A Landau-level droplet of eight bosons at L = 46 with V₀, V₂ and V₄ repulsion: bounds from smaller clusters

Eight bosons in the plane are restricted to one Landau level, with orbitals of angular momentum 0, 1, 2, … and total angular momentum L = 46, which leaves 19,805 states. A pair of relative angular momentum m (even) has the energy V_m = 1 at m = 0, 0.5 at m = 2, 0.25 at m = 4 and 0 beyond. Bound the least interaction energy E.

Bounds are rounded outwards (lower ones down, upper ones up), the certificate's constant down, and the first term of each S(x) up. Gaps come from the printed numbers.

The energy is Σ V_m n_m, where n_m ≥ 0 is the mean number of pairs with that m, so conditions on the n_m bound it from below. The m of the 28 pairs sum to 8/2 times the part of L that isn't in the centre of mass, so Σ m n_m ≤ 8·46/2 = 184, a mean m ≤ 46/7. That allows n₆ = 28, so it gives only E ≥ 0.

The guiding-centre structure factor at wave number √x is a mean square. Averaged over directions, that says S(x) = 4 exp(x/2) + Σ n_m L_m(x) ≥ 0, with Laguerre's L_m. With the first term rounded up, that optimum has S(0.6) ≈ 5.4 + 28·(−0.543) ≈ −9.8. Imposing it at 19 points up to x = 5 gives 4.41, at n₀ ≈ 4.41, n₆ ≈ 19.53, n₁₂ ≈ 1.80 and n₂₀ ≈ 2.26 (rounded afterwards). The rounded certificate is V_m ≥ 0.4754 − 0.0316 m + 0.508 L_m(0.5) + 0.0161 L_m(4) for m = 0, 2, …, 46, so E ≥ 28·0.4754 − 0.0316·184 − 0.508·5.14 − 0.0161·29.56 ≥ 4.40. The unrounded certificate, which isn't printed, proves the stronger 4.41.

Clusters give another bound. Let e_k(M) be the least energy of k particles with angular momentum M. Any k of the eight have the same energy per pair as the whole, and a mean internal M ≤ 46(k − 1)/7, so the lower convex hull of e_k over all M ≤ 46 bounds that energy. Only M near the mean are listed, but the hull also takes in the others, bounded by diagonalization or by the hull for k − 1.
k = 3, mean M ≤ 92/7: for M = 9 to 18, e₃ ≥ 0.5856, 0.5856, 0.5833, 0.2267, 0.2267, 0.2267, 0.0532, 0.0532, 0.0532, 0. The hull rests on M = 12 and 15, so E ≥ (28/3)·[(13/21)·0.2267 + (8/21)·0.0532] ≥ 1.49.
k = 4, mean M ≤ 138/7: for M = 15 to 24, e₄ ≥ 1.2941, 1.0911, 1.0911, 0.9792, 0.9094, 0.6552, 0.6552, 0.5991, 0.5991, 0.3417. The hull rests on M = 16 and 20, so E ≥ (28/6)·[(1/14)·1.0911 + (13/14)·0.6552] ≥ 3.20.

From above, the best single configuration, in the orbitals 1³ 7⁴ 15¹ (exponents are occupations), has n₀, n₂, …, n₁₄ ≈ 3.83, 8.15, 1.71, 6.53, 1.37, 1.70, 1.76, 1.47 and, from all its unrounded n_m, E ≤ 8.34. Diagonalization gives 2.70, 4.43, 3.50, 6.71, 3.91, 1.93, 1.68, 1.35 and E ≤ 5.79.
bound | largest matrix | E ≥ | gap/5.79 | time
pairs | 1 | 0.00 | 100% | –
pairs and S(x) | 1 | 4.41 | 24% | 20 ms
k = 3 | 37 | 1.49 | 74% | 10 ms
k = 4 | 206 | 3.20 | 45% | 50 ms

For L = 43 to 48, the best of these methods, rerun at each L (reaching k = 5, 4, 4, 4, 4 and 4, with clusters capped at 1,600 states), put E in [4.88, 6.21], [4.66, 6.06], [4.53, 5.92], [4.41, 5.79], [4.28, 5.64], [4.16, 5.48].